Density-matrix conditions for a seven-site cluster with 11 bonds in the Hubbard model

The seven sites have one orbital each, and the 11 bonds are 1–2–3–4–5–6, 1–4, 1–5, 2–6, 3–5, 3–7 and 4–7. The Hamiltonian is H = −t Σ hᵢⱼ + U Σ nᵢ↑nᵢ↓, where hᵢⱼ = Σσ (c†ᵢσ cⱼσ + h.c.) hops along a bond. Here t = 1 and U = 8, so energies are in units of t.

We bound E₀, the lowest energy of this finite lattice model with five electrons and any spin, by minimizing ⟨H⟩ under conditions that every two-electron density matrix obeys. The dual solutions are verified in interval arithmetic.

Bounds are rounded outwards (lower ones down, upper ones up). Gaps, gains and their percentages come from the printed numbers.

The one-electron levels are −3.338, −1.129, −0.367, 0, 0.727, 1.563 and 2.545, so five free electrons leave an open shell, with one in the orbital at −0.367. The best determinant found gives E₀ ≤ −4.983 and a Lanczos vector of spin 1/2 over 735 determinants gives E₀ ≤ −6.140, a correlation energy of 1.157.

Averaged over spin rotations, the one- and two-electron density matrices have 665 distinct entries, which fix ⟨H⟩ and are tied by ⟨Σnᵢ⟩ = 5 and ⟨c†c(Σnᵢ − 5)⟩ = 0. Condition D asks for ⟨A†A⟩ ≥ 0 for every combination A of products cc, which gives blocks of 28 singlet and 21 triplet pairs. Alone, it lets all 10 electron pairs take the ground state of two electrons with the one-body terms divided by 4. That energy is at least −1.4154 for a singlet and −1.1169 for a triplet, so E₀ ≥ 10×(−1.4154) = −14.1540. This puts 4.42 electrons in one orbital.

Q does the same for c†c†, and G for c†c less a constant, with 49 charge and 49 spin operators. T1 and T2 ask for ⟨A†A + AA†⟩ ≥ 0 with A made of ccc or of c†cc, in which three-electron terms cancel; T2 has 343 spin-½ and 147 spin-3/2 operators.

conditions | largest block | seconds | E₀ ≥ | gap/correlation energy
DQ | 28 | 0.4 | −7.839 | 147%
DG | 49 | 0.5 | −6.879 | 64%
DQG | 49 | 0.5 | −6.831 | 60%
DQG + T1 | 112 | 1.2 | −6.622 | 42%
DQG + T2 terms within a bond | 73 | 0.6 | −6.813 | 58%
DQG + T2 terms on any two sites | 133 | 0.9 | −6.741 | 52%
DQG + T1 + T2 | 343 | 14 | −6.410 | 23%
DQG at Sᶻ = ½, without the spin average | 97 | 5.5 | −6.657 | 45%

The optima found violate the missing conditions by these lowest eigenvalues, for A with a unit vector of coefficients over distinct products of spin orbitals.

optimum | Q (singlet, triplet) | G (charge, spin) | T1 (spin ½, 3/2) | T2 (spin ½, 3/2)
D | −1.3, −1.3 | −1.0, −6.6 | −1.4, −1.4 | −6.6, −6.6
DQ | imposed | −0.19, −0.34 | −0.11, −0.10 | −0.36, −0.38
DG | −0.048, ≥ 0 | imposed | −0.070, −0.030 | −0.10, −0.048
DQG | imposed | imposed | −0.065, −0.027 | −0.076, −0.047
DQG + T1 | imposed | imposed | imposed | −0.040, −0.033

A most violated T2 operator at the DQG optimum has 1%, 67% and 32% of its weight on one, two and three sites. Of the 0.421 that T1 and T2 gain together, T1 alone brings 50% and T2 within bonds 4%. Taking one block out of DQG lowers its unrounded bound by 2.265 for D's singlets, 0.378 for G's spin block, 0.084 for G's charge block, 0.048 for Q's singlets and 0.026 for D's triplets, and by under 0.001 for Q's triplets. Some of the uncertified optimal moments compare with the trial state's as follows.

moment | DQ | DQG | all five | trial state
⟨n₁⟩ | 0.703 | 0.731 | 0.734 | 0.720
⟨n₂⟩ | 0.746 | 0.759 | 0.784 | 0.826
⟨n₃⟩ | 0.707 | 0.684 | 0.673 | 0.677
⟨n₄⟩ | 0.728 | 0.680 | 0.676 | 0.662
⟨n₅⟩ | 0.645 | 0.642 | 0.632 | 0.598
⟨n₁↑n₁↓⟩ | 0.003 | 0.008 | 0.012 | 0.016
⟨n₂↑n₂↓⟩ | 0.005 | 0.009 | 0.013 | 0.019
⟨n₃↑n₃↓⟩ | 0.006 | 0.015 | 0.021 | 0.027
⟨n₄↑n₄↓⟩ | 0.007 | 0.020 | 0.025 | 0.031
⟨n₅↑n₅↓⟩ | 0.003 | 0.011 | 0.017 | 0.022
⟨h₁₂⟩ | 0.525 | 0.575 | 0.487 | 0.289
⟨h₁₄⟩ | 0.515 | 0.558 | 0.566 | 0.575
⟨h₁₅⟩ | 0.975 | 0.750 | 0.755 | 0.896
⟨h₂₃⟩ | 0.353 | 0.395 | 0.446 | 0.441
⟨h₂₆⟩ | 1.080 | 0.808 | 0.734 | 0.798
⟨S₁·S₂⟩ | −0.102 | −0.140 | −0.078 | 0.077
⟨S₁·S₄⟩ | −0.082 | −0.058 | −0.068 | −0.054
⟨S₁·S₅⟩ | −0.352 | −0.166 | −0.154 | −0.193
⟨S₂·S₃⟩ | −0.026 | −0.026 | −0.023 | 0.005
natural occupation 2 | 1.798 | 1.524 | 1.468 | 1.515
natural occupation 3 | 0.758 | 0.766 | 0.794 | 0.922
natural occupation 4 | 0.226 | 0.498 | 0.524 | 0.427

As U varies, the first three rungs give these lower bounds.

U | best determinant | trial spin | E₀ ≤ | DQ | DG | DQG | last gap/correlation energy
−4 | −13.338 | 1/2 | −14.089 | −41.737 | −15.175 | −15.154 | 142%
1 | −8.445 | 1/2 | −8.527 | −8.708 | −8.567 | −8.558 | 38%
2 | −7.610 | 1/2 | −7.912 | −8.395 | −8.044 | −8.022 | 36%
4 | −6.357 | 1/2 | −7.048 | −8.082 | −7.415 | −7.379 | 48%
8 | −4.983 | 1/2 | −6.140 | −7.839 | −6.879 | −6.831 | 60%
16 | −4.195 | 1/2 | −5.447 | −7.681 | −6.530 | −6.463 | 81%